Ising star of four spins with a mode that stretches one bond and shortens another

With Pauli matrices X, Y, Z, and no cut-off on the quanta, whose energy is the unit,
H = h + a†a + gV(a + a†), g = 0.8,
h = X₁ + X₂ + X₃ + X₄ + 0.5(Z₁Z₂ + Z₁Z₃ + Z₁Z₄),
V = Z₁Z₃ − Z₁Z₄.
Enclose the lowest energy E.

Bounds are rounded outwards (lower ones down, upper ones up). Gaps come from the printed numbers.

h has the lowest level −4.190. With |A|² = A†A, dropping |a + gV|² leaves h − 0.64V² ≥ −5.759, where
V² = 2 − 2Z₃Z₄.
The bound ignores the commutators
C = [h, V] = −2i(Y₁Z₃ + Z₁Y₃ − Y₁Z₄ − Z₁Y₄),
D = [V, C] = −8X₁ − 4(X₃ + X₄) + 8X₁Z₃Z₄,
C†C = 16 + 8(X₁X₃ + X₁X₄ − Y₃Y₄ − Z₃Z₄).

Eigenstates have ⟨[H, Va]⟩ = ⟨(C − V)a − gV²⟩ = 0. Adding cg times this and its adjoint turns the square into |a + g(1 − c)V − gcC|², and leaves h − g²[(1 + c²)V² − c(1 − c)D + c²C†C]. Its lowest level, a lower bound on E for any c, is at least −5.254 at c = 0.05, −4.923 at 0.1, −4.766 at 0.15, −5.195 at 0.2 and −5.985 at 0.25 (near the best of eleven values tried, 10 ms in all). For c = 0.15 the operator is
h − 0.6544V² + 0.0816D − 0.0144C†C = −1.5392 + 0.3472X₁ + X₂ + 0.6736(X₃ + X₄) + 0.5(Z₁Z₂ + Z₁Z₃ + Z₁Z₄) − 0.1152(X₁X₃ + X₁X₄ − Y₃Y₄) + 1.424Z₃Z₄ + 0.6528X₁Z₃Z₄.

The adiabatic bound works with the coordinate q = (a + a†)/2 instead. The zero-point energy of an oscillator of frequency κ gives a†a ≥ (1 − κ²)q² − (1 − κ)/2, and what is left can be minimized at each q. The lowest level of h + 1.6qV is concave in q, so it lies above its chords, and its slope is at most 3.2 in size. At q = 0, ±0.25, …, ±2 it is at least −4.191, −4.263, −4.484, −4.85, −5.342, −5.929, −6.58, −7.273, −7.994. With κ = 0.15 the worst piece is −2.674 − 2.604q + 0.9775q² − 0.425, at q ≈ 1.332, so E ≥ −4.834. A finer grid gives −4.828 at κ = 0.15, and a coherent state at q = 1.25 gives E ≤ −4.366.

Ritz gives −4.426 with 1 quantum, −4.517 with 2, −4.599 with 4 and −4.62339 with 8. From below, E ≥ x if every 16×16 pivot Fₙ = h + n − x − (n + 1)g²VFₙ₊₁⁻¹V is positive, where a completed square shows Fₙ ≥ n/2 for large n. With that and Ritz at 25 quanta, E is in [−4.6236850, −4.6236849] (50 ms). Relative to the shift from h's level (≈ 0.434) the gaps are 262% (square), 33% (commutator) and 47% (adiabatic).

uncertified means | h | V² | D | C†C
lowest level at c = 0 | −3.84 | 3.00 | 18.46 | 29.10
at c = 0.15 | −3.97 | 2.67 | 16.90 | 29.49
Ritz state, with ⟨a†a⟩ ≈ 0.69 | −3.43 | 2.73 | 12.04 | 30.11

As g varies, with the lower bounds on the left:
g | square | commutator (c) | adiabatic (κ) | E | coherent state
0.2 | −4.265 | −4.217 (0.15) | −4.211 (0.96) | [−4.205, −4.204] | −4.190
0.4 | −4.508 | −4.303 (0.15) | −4.281 (0.82) | [−4.254, −4.253] | −4.190
0.6 | −4.979 | −4.469 (0.15) | −4.411 (0.6) | [−4.359, −4.358] | −4.190
0.8 | −5.759 | −4.766 (0.15) | −4.828 (0.15) | [−4.624, −4.623] | −4.366
1.2 | −8.459 | −7.323 (0.05) | −7.615 (0.05) | [−7.142, −7.141] | −7.124
1.6 | −12.682 | −11.744 (0.03) | −11.990 (0) | [−11.493, −11.492] | −11.486